Building a superpotential for a string-breaking potential for charmonium, one function at a time

In the continuum in three dimensions, H = −0.625∇² + V(r), in GeV and GeV⁻¹, for two quarks of mass 1.6, with V(r) = −0.5/r + 4(1 − e^(−0.05r)). Bound the lowest level E with ℓ = 2 and with ℓ = 4 by factorizing H. Errors are relative to the binding energy below V(∞) = 4.

Bounds are rounded outwards (lower ones down, upper ones up). Errors come from the printed numbers, unless stated otherwise; those marked "under" are worst cases, rounded up.

For ℓ = 2 and any φ(r), let A = d/dr − 3/r + φ. On reduced radial functions H = 0.625A†A + L, where L = V + 0.625(φ′ + 6φ/r − φ²), so E ≥ inf L (Barta), as A†A ≥ 0. If the solution of Au = 0 has a finite norm and energy, it gives the upper bound ⟨L⟩. Maximizing inf L is a convex problem. Of 27 candidate terms, each step adds the one that does best and can be rounded and proved in interval arithmetic, with near ties going to the shorter formula. A few of the others, picked by rank, are compared with it, using unrounded and uncertified optima. The tables give each step's bounds, L at a few radii, and the time to round and prove the lower bound. Errors are measured from the middle of the node count's interval.

1. Alone, a constant leaves an error of 2.5%. Using 1/(10 + r) instead would make it 1.5 times as large, and using e^(−0.1r) instead would make it 1.7 times as large. With φ = 0.8, L = 2.5/r + 3.6 − 4e^(−0.05r) ≥ 0.949, tightest at r ≈ 3.9. Here u = r³ exp(−0.8r).
2. Adding r/√(100 + r²) removes 97% of the error. That gain would be 99% as large with e^(−0.1r), 88% with r e^(−0.01r²) and under 1% with 1/r. With φ = 0.26 + 1.3997r/√(100 + r²), L = 0.475/r + 3.95775 − 4e^(−0.05r) + 6.1236875/√(100 + r²) − 0.4549025r/√(100 + r²) − 1.22447505625r²/(100 + r²) − 0.8748125r²/(100 + r²)^(3/2) ≥ 1.0206, tightest at r ≈ 3.4 and 6.2. Here u = r³ exp(−0.26r − 1.3997√(100 + r²)).
3. Adding r/√(4 + r²) removes 78% of the error. That gain would be 98% as large with 1/(10 + r), 74% with r e^(−0.25r²) and under 1% with 1/r. With φ = 0.14 + 1.335r/√(100 + r²) + 0.1564r/√(4 + r²), φ′ = 133.5/(100 + r²)^(3/2) + 0.6256/(4 + r²)^(3/2) and L ≥ 1.02219, tightest at r ≈ 3.0 and 5.2.
4. Adding e^(−0.1r) removes 37% of the error. That gain would be 82% as large with 1/(1 + r). With φ = 1 + 0.63r/√(100 + r²) + 0.1339r/√(4 + r²) − 0.8616e^(−0.1r), φ′ = 63/(100 + r²)^(3/2) + 0.5356/(4 + r²)^(3/2) + 0.08616e^(−0.1r) and L ≥ 1.02236, tightest at r ≈ 3.1 and 6.0.
5. Adding r/(100 + r²) removes 99% of the error. That gain would be 99% as large with r/√(25 + r²). With φ = 3.02 − 1.2738r/√(100 + r²) + 0.0469r/√(4 + r²) − 2.87875e^(−0.1r) + 3.39262r/(100 + r²), φ′ = −127.38/(100 + r²)^(3/2) + 0.1876/(4 + r²)^(3/2) + 0.287875e^(−0.1r) − 3.39262(10 + r)(r − 10)/(100 + r²)² and L ≥ 1.0226407, tightest at r ≈ 3.2 and 4.8.

A validated node count gives 1.02264369 < E < 1.02264371.
step | lower | error | upper | error | L(2) | L(2.9) | L(4.1) | L(5.5) | L(8) | time
1 | 0.949 | 2.5% | 1.042 | 0.65% | 1.231 | 1.002 | 0.951 | 1.016 | 1.231 | 5 ms
2 | 1.0206 | 0.069% | 1.022687 | 0.0015% | 1.0368 | 1.0214 | 1.0212 | 1.0210 | 1.0253 | 30 ms
3 | 1.02219 | 0.015% | 1.0226491 | 0.00018% | 1.02326 | 1.02223 | 1.02238 | 1.02225 | 1.03232 | 60 ms
4 | 1.02236 | 0.0095% | 1.02264426 | 0.000019% | 1.02383 | 1.02241 | 1.02259 | 1.02243 | 1.02540 | 90 ms
5 | 1.0226407 | 0.00010% | 1.022643702 | under 5×10⁻⁷% | 1.0226507 | 1.0226414 | 1.0226413 | 1.0226420 | 1.0226531 | 0.2 s

Refitting without one term multiplies the final unrounded error by 160 (a constant), 70 (r/√(100 + r²)), 45 (r/√(4 + r²)), 150 (e^(−0.1r)) and 110 (r/(100 + r²)). At step 4 the dual optimum (uncertified), the lowest-energy distribution that these terms can't rule out, puts probabilities 0.003, 0.628 and 0.369 at r ≈ 0.540, 3.23 and 5.92. Its ⟨r⟩ ≈ 4.21 and ⟨V⟩ ≈ 0.622 compare with the true 4.21 and 0.622.

For ℓ = 4, L = V + 0.625(φ′ + 10φ/r − φ²).

1. Alone, a constant leaves an error of 2.2%. Using 1/(20 + r) instead would make it 1.4 times as large, and using e^(−0.05r) instead would make it 1.5 times as large. With φ = 0.9, L = 5.125/r + 3.49375 − 4e^(−0.05r) ≥ 1.384, tightest at r ≈ 5.9. Here u = r⁵ exp(−0.9r).
2. Adding e^(−0.1r) removes 99% of the error. That gain would be 99% as large with r e^(−0.05r). With φ = 1.75 − 1.5944e^(−0.1r), L = 10.4375/r + 2.0859375 − 4e^(−0.05r) − 9.965e^(−0.1r)/r + 3.5874e^(−0.1r) − 1.5888196e^(−0.2r) ≥ 1.44075, tightest at r ≈ 4.7 and 8.4. Here u = r⁵ exp(−1.75r − 15.944e^(−0.1r)).
3. Adding r e^(−0.04r²) removes 91% of the error. That gain would be 62% as large with r/√(4 + r²). With φ = 1.77 − 1.64813e^(−0.1r) + 0.006392r e^(−0.04r²), φ′ = 0.164813e^(−0.1r) + 0.00025568(25 − 2r²)e^(−0.04r²) and L ≥ 1.44111, tightest at r ≈ 3.9, 6.1 and 8.9.

A validated node count gives 1.44114489 < E < 1.44114490.
step | lower | error | upper | error | L(3) | L(4.6) | L(6) | L(7.6) | L(10) | time
1 | 1.384 | 2.2% | 1.458 | 0.66% | 1.759 | 1.430 | 1.385 | 1.433 | 1.580 | 5 ms
2 | 1.44075 | 0.015% | 1.4411467 | 0.000071% | 1.44717 | 1.44076 | 1.44103 | 1.44086 | 1.44168 | 20 ms
3 | 1.44111 | 0.0014% | 1.441144942 | 1.8×10⁻⁶% | 1.441594 | 1.441135 | 1.441111 | 1.441131 | 1.441237 | 60 ms

At step 3 the dual optimum (uncertified), the lowest-energy distribution that these terms can't rule out, puts probabilities 0.20, 0.65 and 0.15 at r ≈ 3.9, 6.1 and 8.9. Its ⟨r⟩ ≈ 6.08 and ⟨V⟩ ≈ 0.953 compare with the true 6.09 and 0.955.

These factorizations alone put the excitation energy between 0.418466 and 0.418505.